Relaxation rate of a facilitated spin chain with additive rates

In equilibrium the sites of an infinite chain independently hold 0 or 1, with probabilities 2/3 and 1/3. Site i is redrawn at a rate equal to the number of the sets {i + 2}, {i − 2, i − 1} and {i − 1, i + 1} that hold only 1's. Bound the generator's gap Δ.

All bounds are rounded outwards (lower ones down, upper ones up). The percentage width comes from the printed bounds.

Minus the generator is H = Σhᵢ, where hᵢ = g(1 − average over site i), and the rate g depends on the context, which is written with a dot for that site. A site with 11 on its right is always mobile, so that string can spread to free any site, and only constants are invariant.

On 2 free sites (in parentheses) between fixed ones, the slowest blocks of H are
00(00,01)01 (and 3 more with this spectrum): [[1,−1], [−2,2]]/3, eigenvalues 0, 1
00(00,01,10,11)10 (and 1 more with this spectrum): [[1,0,−1,0], [0,1,0,−1], [−2,0,3,−1], [0,−2,−2,4]]/3, characteristic polynomial x(x − 1)(3x² − 6x + 1), eigenvalues 0, (3 − √6)/3, 1, (3 + √6)/3
01(00,01,10,11)01 (and 1 more with this spectrum): [[1,−1,0,0], [−2,3,0,−1], [0,0,2,−2], [0,−2,−4,6]]/3, characteristic polynomial x(9x³ − 36x² + 35x − 6), eigenvalues 0, 0.217, 1.18, 2.61
01(00,01,10,11)10: [[1,0,−1,0], [0,2,0,−2], [−2,0,4,−2], [0,−4,−4,8]]/3, characteristic polynomial x(9x³ − 45x² + 52x − 12), eigenvalues 0, 0.308, 1.26, 3.43
01(01,10,11)00: [[1,0,−1], [0,1,−1], [−2,−2,4]]/3, eigenvalues 0, 1/3, 5/3
11(00,01,10,11)10: [[2,0,−2,0], [0,3,0,−3], [−4,0,6,−2], [0,−6,−4,10]]/3, characteristic polynomial x(9x³ − 63x² + 112x − 36), eigenvalues 0, 0.411, 2.24, 4.35

On 3 free sites, the slowest blocks of H are
00(000,001,010,011,100,101,110,111)01 (and 1 more with this spectrum): [[1,−1,0,0,0,0,0,0], [−2,3,0,0,0,−1,0,0], [0,0,1,−1,0,0,0,0], [0,0,−2,3,0,0,0,−1], [0,0,0,0,1,−1,0,0], [0,−2,0,0,−2,5,0,−1], [0,0,0,0,0,0,2,−2], [0,0,0,−2,0,−2,−4,8]]/3, characteristic polynomial x(729x⁷ − 5832x⁶ + 17091x⁵ − 23274x⁴ + 15255x³ − 4476x² + 533x − 18), eigenvalues 0, 0.0543, 0.189, 0.302, 1.05, …
11(000,001,010,011,100,101,110,111)00: [[1,0,0,0,−1,0,0,0], [0,2,0,0,0,−2,0,0], [0,0,2,0,0,0,−2,0], [0,0,0,3,0,0,0,−3], [−2,0,0,0,3,0,−1,0], [0,−4,0,0,0,6,0,−2], [0,0,−4,0,−2,0,7,−1], [0,0,0,−6,0,−4,−2,12]]/3, characteristic polynomial x(729x⁷ − 8748x⁶ + 38232x⁵ − 76734x⁴ + 72603x³ − 30414x² + 4988x − 216), eigenvalues 0, 0.0659, 0.250, 0.482, 1.18, …

Upper bounds. A test function Σₓe^(ikx)uₓ gives Δ ≤ f/S, its Dirichlet form over its variance, per site. Below, [w] is 1 where the string w occurs and 0 elsewhere. For u = [000000] at k = 0, f sums probability × rate × |change|² over one direction of each move that contributes: 00000(1→0)01 64/6561 × 2/3 × 4; 00000(1→0)11 32/6561 × 2/3 × 1; 10000(1→0)01 32/6561 × 2/3 × 1; 11(1→0)00000 32/6561 × 2/3 × 1. S is the Fourier sum of the covariances at all distances, and both come from unrounded values. The best few distinct bounds from each length of string, with k the best multiple of π/2 or π/3 for each u:
u | mean | covariance at distance 0, 1, … | k | S | f | Δ ≤
[0] | 2/3 | 2/9 | 0 | 2/9 | 10/81 | 5/9
[00] | 4/9 | 20/81, 8/81 | 0 | 4/9 | 44/243 | 11/27
[01] | 2/9 | 14/81, −4/81 | π | 22/81 | 34/243 | 17/33
[000] | 8/27 | 152/729, 80/729, 32/729 | 0 | 376/729 | 88/729 | 11/47
[100] | 4/27 | 92/729, −16/729, −16/729 | π/2 | 124/729 | 44/729 | 11/31
[0000] | 16/81 | 1040/6561, 608/6561, 320/6561, 128/6561 | 0 | 3152/6561 | 176/2187 | 33/197
[00000] | 32/243 | 0.114, 0.0704, 0.0412, 0.0217, … | 0 | 7840/19683 | 352/6561 | 33/245
[000000] | 64/729 | 0.0801, 0.0508, 0.0313, 0.0183, … | 0 | 0.308 | 704/19683 | 0.117
Optimizing u on 2, 3, 7, 9 sites (2, 4, 64, 256 parameters, 0.5 s) gives Δ ≤ 0.406, 0.169, 0.0705, 0.0574 at k = 0.

Lower bounds. Let εₘ be the least nonzero level of m consecutive terms with the worst fixed boundary. Terms more than 2 apart commute, so their products are ≥ 0, and ‖h‖ ≤ 3. Squaring the block and adding its translates, as Knabe did, then gives Δ ≥ (mεₘ − 2² × 3)/(m − 2), which no length below makes positive. More flexibly, a semidefinite program makes Σᵢⱼhᵢhⱼ/(m − |i − j|) − γΣhᵢ/m + Y⊗1 − 1⊗Y ≥ 0 on the block, where Y acts on the excited states of m − 1 terms, within each class of strings that they connect. Over all translates Y cancels and only distant products are missing, so H² ≥ γH and Δ ≥ γ.
m | largest matrix | εₘ ≥ | that boundary | unknowns in Y | γ | seconds
3 | 8 | 0.0543 | 00…01 | 73 | fails (≈ −0.69) | 0.05
4 | 16 | 0.0321 | 00…01 | 405 | fails (≈ −0.32) | 0.1
5 | 32 | 0.0222 | 11…00 | 1821 | fails (≈ −0.018) | 2
6 | 64 | 0.0158 | 11…00 | 7725 | 0.000383 | 83
7 | 128 | 0.0122 | 11…00 | – | not run | 0.1
8 | 256 | 0.00996 | 11…00 | – | not run | 0.6

What mattered at m = 6. Each version of that inequality is limited by a worst block state (uncertified), whose products at distance 0, 1, … add up to about the best γ, in units of its energy. With Y = 0 it has 14, 12, 30, 28, 12, 4% of its energy on successive terms, whereas Y forces equal shares.
version | % of its energy in the leading contexts | products by distance | γ
Y = 0 | 11·00: 70, 11·11: 14, 11·10: 8, 10·11: 4, the rest: 4 | 1.380, −0.506, −1.488, 0.195, 0.005, 0.0003 | none
no products beyond distance 2 | 00·01: 42, 10·01: 17, 01·10: 10, 00·11: 6, the rest: 25 | 1.132, −0.322, −1.096 | none
full | 00·01: 45, 11·00: 24, 00·11: 8, 10·01: 6, the rest: 17 | 1.0921, −0.2901, −0.9428, 0.0739, 0.0639, 0.0034 | 0.000383

So 0.000383 ≤ Δ ≤ 0.0574, a width of 99% of the upper bound.